Weighted clusters for the transverse-field Ising antiferromagnet on a modulated face-centred cubic lattice, J = (1, 0.5, 0.6), h = 2

Spins 1/2 with Pauli matrices X, Y, Z sit on an infinite face-centred cubic lattice with a periodic pattern of couplings. Its 3D cell has four sites (A1 to A4), and A2(0,1,0) is A2 shifted by (0,1,0) cells. Each cell's 24 bonds form three symmetry classes:
class 1, J₁ = 1: A1–A2(0,1,0), A1–A3(0,1,0), A1–A4, A2–A3, A2–A4(0,−1,0), A3–A4(0,−1,0) (making tetrahedra)
class 2, J₂ = 0.5: A1–A2(0,0,−1), A1–A3(1,0,0), A1–A4(1,0,−1), A2–A3(1,0,1), A2–A4(1,0,0), A3–A4(0,0,−1) (making tetrahedra)
class 3, J₃ = 0.6: A1–A2, A1–A2(0,1,−1), A1–A3, A1–A3(1,1,0), A1–A4(1,0,0), A1–A4(0,0,−1), A2–A3(1,0,0), A2–A3(0,0,1), A2–A4, A2–A4(1,−1,0), A3–A4, A3–A4(0,−1,−1) (making a connected net)
H = Σ J ZᵢZⱼ − h Σ Xᵢ counts each bond once, with h = 2. Bound the ground-state energy per site, e.

Bounds are rounded outwards (lower ones down, upper ones up). Unless stated otherwise, gaps and percentages come from the printed numbers.

Let z₁, z₂, z₃ be the means of ⟨ZZ⟩ over each class and x that of ⟨X⟩ over the sites. Then e = 1.5 z₁ + 0.75 z₂ + 1.8 z₃ − 2x. A site's X term anticommutes with its half of its bonds, of norm 4.05. Their squares add, so e ≥ −√(2² + 4.05²) ≥ −4.5170.

Any state bounds e from above. These repeat a unit along the given cell vectors, perhaps with commuting or disjoint gates on top, so that interval arithmetic can evaluate them on the infinite lattice.
optimized unit | repeated by | e ≤
four unentangled spins | (1,0,0) (0,1,0) (0,0,1) | −2.0907
four spins with 24 commuting gates exp(−iθSᶻSᶻ), one a bond, in local axes | (1,0,0) (0,1,0) (0,0,1) | −2.2131
one 16-site cluster | (1,1,−1) (1,0,1) (1,−1,−1) | −2.1616
one 16-site cluster joined by four 4-site gates | (1,0,1) (1,0,−1) (0,2,0) | −2.1881

For Anderson's cluster bound, spread one cell's total couplings, 6 for z₁, 3 for z₂, 7.2 for z₃ and −8 for x, over the matching terms in a cluster, to make an operator W. Averaged over its symmetry copies, ⟨W⟩ = 4e in the ground state, so e ≥ λ/4 for its lowest eigenvalue λ. The weights can be tuned, and other terms added with weights that cancel over equivalent places, since neither changes that average. These are five of 38 clusters tried with tuned weights, each the best trade-off of bound and simplicity in its size range, except III, picked as a weaker contrast:
I, A1 with five of its twelve neighbours: A1, A2(0,0,−1), A3, A4(0,0,−1), A4, A3(0,1,0)
II, a triangle with five of its 22 neighbours: A1, A2, A4(1,0,0), A3(1,0,0), A1(0,0,1), A4, A2(0,1,0), A3(0,1,0)
III, a tetrahedron with four of its 24 neighbours: A1, A2, A3(1,0,0), A4(1,0,0), A3(0,1,0), A4(0,−1,0), A1(1,−1,0), A2(1,1,0)
IV, a tetrahedron with seven of its 24 neighbours: A1, A2, A3, A4, A2(0,1,0), A1(0,0,1), A4(1,0,0), A3(1,0,0), A3(0,0,1), A1(0,−1,0), A4(0,−1,0)
V, a class-1 triangle with ten of its 22 neighbours: A1, A4, A2(0,1,0), A3(0,1,0), A2, A1(0,0,1), A4(1,0,0), A3, A3(1,1,0), A3(0,1,1), A3(1,0,0), A3(0,0,1), A3(1,1,1)

The table has certified lower bounds on e, with the number of free weights in brackets. The gap is from a row's best bound to the best trial state's energy, relative to that energy's magnitude, 2.2131.
cluster | sites | bonds by class | equal weights | tuned weights | added pair terms | added three-site terms | gap | seconds
I | 6 | 3+2+6 | −2.7078 | −2.5571 (7) | −2.5036 (15) | −2.4976 (38) | 13% | 0.3
II | 8 | 6+4+8 | −2.5171 | −2.4544 (13) | −2.4185 (35) | −2.4141 (133) | 9.1% | 6
III | 8 | 4+2+4 | −3.0504 | −2.9945 (1) | none free | none free | 35% | 0.3
IV | 11 | 9+5+14 | −2.5070 | −2.3909 (19) | −2.3538 (69) | not run | 6.4% | 13
V | 13 | 9+6+18 | −2.5056 | −2.3824 (9) | −2.3458 (34) | not run | 6.0% | 36
On V, tuned weights close 42% of the gap from −2.5056 and added pair terms 13%. The 6 sites of I beat the 8 of III by 0.4969.

Number the sites of V from 1 to 13. Each row's terms share its weight evenly.
for | terms | equal weight | mean in a ground state of that W | tuned weight
z₁ | 1–2, 1–3, 2–3 | 2 | −0.172 | 3.4
z₁ | 1–4, 2–4, 3–4 | 2 | −0.224 | 2
z₁ | 5–8, 6–10, 7–9 | 2 | −0.452 | 0.6
z₂ | 1–11, 2–12, 3–13 | 1.5 | −0.367 | 1.3
z₂ | 5–6, 5–7, 6–7 | 1.5 | −0.222 | 1.7
z₃ | 1–5, 1–7, 2–5, 2–6, 3–6, 3–7 | 2.4 | 0.022 | 4
z₃ | 1–8, 1–9, 2–8, 2–10, 3–9, 3–10 | 2.4 | −0.188 | 1.5
z₃ | 5–11, 5–12, 6–12, 6–13, 7–11, 7–13 | 2.4 | −0.192 | 1.7
x | 1, 2, 3 | −24/13 | 0.799 | −4.9
x | 4 | −8/13 | 0.858 | −0.3
x | 5, 6, 7 | −24/13 | 0.789 | −2.3
x | 8, 9, 10 | −24/13 | 0.827 | −0.2
x | 11, 12, 13 | −24/13 | 0.865 | −0.3
Equal weights let z₁ be −0.452 on 5–8 but −0.172 on the equivalent 1–2. Tuning gives these two terms the weights 0.20 and 1.1, and both means become −0.171 in a mixture of the tuned W's lowest states. With these rounded weights, interval Cholesky factorization proves W ≥ −9.5301, so e ≥ −2.3826. The table's −2.3824 comes from a separate certificate, with the weights tuned to seven decimals.

That optimum still tells apart operators that the lattice makes equivalent. Added terms equalize the sets (a), (b) and (c) in turn, each the best of up to four tried, using five of the 25 further free weights.
set | added terms | mean just before its turn | weight
(a) | Y₁Y₅, Y₁Y₇, Y₃Y₇, Y₂Y₅, Y₂Y₆, Y₃Y₆ | 0.166 | 1.6
(a) | Y₁Y₈, Y₁Y₉, Y₃Y₉, Y₃Y₁₀, Y₂Y₈, Y₂Y₁₀ | 0.086 | −1.7
(a) | Y₅Y₁₁, Y₅Y₁₂, Y₆Y₁₂, Y₆Y₁₃, Y₇Y₁₁, Y₇Y₁₃ | 0.147 | 0.1
(b) | Y₁Y₂, Y₁Y₃, Y₂Y₃ | 0.210 | 0.4
(b) | Y₁Y₄, Y₃Y₄, Y₂Y₄ | 0.169 | 0.2
(b) | Y₅Y₈, Y₆Y₁₀, Y₇Y₉ | 0.097 | −0.6
(c) | Y₁Y₁₀, Y₃Y₈, Y₂Y₉ | −0.015 | 0.3
(c) | Y₄Y₇, Y₄Y₅, Y₄Y₆ | −0.123 | −0.3
The 13 earlier weights are now 3.5, 2.5, 0, 1.6, 1.4, 5.1, 0.1, 2, −5.5, −0.2, −2.2, 0, −0.1. With this rounding, W ≥ −9.4164, so e ≥ −2.3541, a gain of 0.0285. With unrounded weights, the three steps bring 52.5%, 30.0% and 17.5% of the gain. The table's −2.3458 comes from a separate certificate, with all 34 free weights tuned to seven decimals.

The best lower bound is the table's entry for V with added pair terms, whose certificate isn't printed. So −2.3458 ≤ e ≤ −2.2131, which is 0.1224 to 0.2551 below the unentangled state's −2.0907. Diagonalizing 16 sites with periods (1,1,1) (1,1,−1) (1,−1,1) gives an uncertified −2.2462.
uncertified mean | optimum of cluster V | best trial state | difference × coefficient in e
z₁ | −0.1618 | −0.1157 | 0.0692
z₂ | −0.1817 | −0.0620 | 0.0898
z₃ | −0.1323 | −0.0643 | 0.1224
x | 0.8643 | 0.9387 | −0.1488
The last column adds up to 0.1326, which differs from cluster V's gap of 0.1327 owing to rounding.

Retuning cluster IV, without added terms, at other values of h gives these bounds, beside its uncertified means:
h | e ≥ | z₁ | z₂ | z₃ | x
0.5 | −1.4084 | −0.32 | −0.32 | −0.31 | 0.25
1 | −1.6250 | −0.26 | −0.28 | −0.24 | 0.60
1.5 | −1.9788 | −0.20 | −0.23 | −0.18 | 0.78
2.5 | −2.8302 | −0.15 | −0.16 | −0.14 | 0.90
3 | −3.2852 | −0.13 | −0.14 | −0.12 | 0.92
4 | −4.2230 | −0.11 | −0.11 | −0.10 | 0.95
Used as a trial state at another h, the original ground state has energy e + (−x)(h − 2), which can't be below that row's bound. Since e ≤ −2.2131, h = 1 gives x ≥ (−1.6250 + 2.2131)/1 ≥ 0.588.